Ground-state energy of a 4:1:2 mixture of point ions with Z = 3, 4 and 6 in 3 dimensions

Classical point ions of the species P, Q and R, with charges Z = 3, 4 and 6, fill space in the proportions 4:1:2. The pair energy is Z_i Z_j/r. A rigid background of charge density −1 neutralizes them, so a formula unit takes the volume 28. Bound E₀, the infimum of the energy per formula unit P₄QR₂ over all periodic arrangements, with any cell.

Bounds are rounded outwards (lower ones down, upper ones up). Gaps and other differences come from the printed bounds.

Spread each charge over a ball of radius a. That can only lower the repulsions, and the smeared system's field energy is nonnegative. Undoing the self-energy and the change in the background's attraction leaves −3Z²/(5a) − 2πZa²/5 per particle (Onsager, Lieb and Narnhofer). With one radius for all, the best volume is ΣZ²/ΣZ = 124/28, so a = 1.019 and E₀ ≥ −109.55 (bounds use the unrounded a). It's better to let each cover just the background that it neutralizes, which gives −0.9Z²/a:
species | a | bound per particle | number
P | 0.89470 | −9.0534 | 4
Q | 0.98475 | −14.6231 | 1
R | 1.1273 | −28.7425 | 2
The sum is E₀ ≥ −108.322.

Neutral crystals can coexist as thick slabs, and their energies add. The table gives Ewald energies per particle. It has the pure crystals and the best compounds tried (overall or for this composition), whose free parameters are tuned within a range.
formula | structure type | if unmixed | change | value, at most
P | bcc | – | – | −9.012363
Q | bcc | – | – | −14.556933
R | bcc | – | – | −28.612469
PQ | CsCl | −11.784648 | −0.00079 | −11.785434
PR | CsCl | −18.812416 | −0.0027 | −18.815116
QR | CsCl | −21.584701 | −0.0024 | −21.587147
PR₂ | MoSi₂ (c/a = 3.38) | −22.079100 | −0.0023 | −22.081449
P₂R | MgCu₂ | −15.545732 | −0.033 | −15.578348
QR₂ | MoSi₂ (c/a = 3.23) | −23.927290 | −0.0011 | −23.928428
Q₂R | MgCu₂ | −19.242112 | −0.0052 | −19.247344
The lowest combination with the right composition is Q + 2 P₂R, with E ≤ −108.027. Here P₂R is Fd-3m (origin choice 1) with a = 4.579, R at (0, 0, 0), P at (5/8, 5/8, 5/8). This state is 0.295 above the better smearing bound. Overlaps account (from unrounded values) for 5.2% (P–P), 3.2% (P–R), 7.2% (Q–Q) and 14.2% (R–R), and field energy for the rest.

More generally, replace each pair energy by a smooth h_ij(r) that is no larger. If the matrix of Fourier transforms ĥ_ij(k) is positive semidefinite, the sum of h over all pairs and self-pairs is a sum of squares over k, so keeping k = 0 alone gives E₀ ≥ [Σ n_i n_j ∫(h_ij − v_ij)/28 − Σ n_i h_ii(0)]/2, where n = 4, 1, 2 and v_ij is the true pair energy. A semidefinite program takes h_ij as a Gaussian-smoothed pair energy plus a polynomial in r² times a Gaussian, and interval arithmetic verifies it. Its dual is the relaxed optimum, a set of neighbour shells (uncertified, and counted only above 0.02 neighbours) that no crystal need have. The uniform balls aren't among these functions, which is why a low degree can do worse. The table has the nearest shell of the pairs with R. Gaps are relative to the size of the upper bound.
method | R around P | R around Q | R around R | lower bound | gap | seconds (per Gaussian width)
one radius | – | – | – | −109.55 | 1.4% | –
own radii | – | – | – | −108.322 | 0.27% | –
degree 3 | 2.31 at 1.93 | 3.58 at 2.01 | 12.6 at 2.19 | −108.586 | 0.52% | 0.7
degree 7 | 3.21 at 1.87 | 2.8 at 1.96 | 7.92 at 2.10 | −108.178 | 0.14% | 1.1
degree 15 | 5.17 at 1.87 | 5.23 at 1.95 | 3.45 at 2.09 | −108.137 | 0.10% | 2.3
degree 25 | 5.43 at 1.86 | 4.33 at 1.95 | 3.42 at 2.09 | −108.135 | 0.10% | 5.0
So −108.135 ≤ E₀ ≤ −108.027. For comparison, Q has 8 Q around Q at 1.73; P₂R has 6 P around P at 1.62, 6 R around P at 1.90 and 4 R around R at 1.98.

Do the species mix? For one species with Z = 1 at density 1, the same method proves an energy ε of at least −1.44811 per particle. By scaling, a fully separated state, whatever its crystals, has E ≥ Σ n Z^(5/3) ε ≥ −108.121, and the pure crystals above give E ≤ −107.831. No trial state here is below −108.121, so the bounds only show that mixing saves at most 0.304 per formula unit.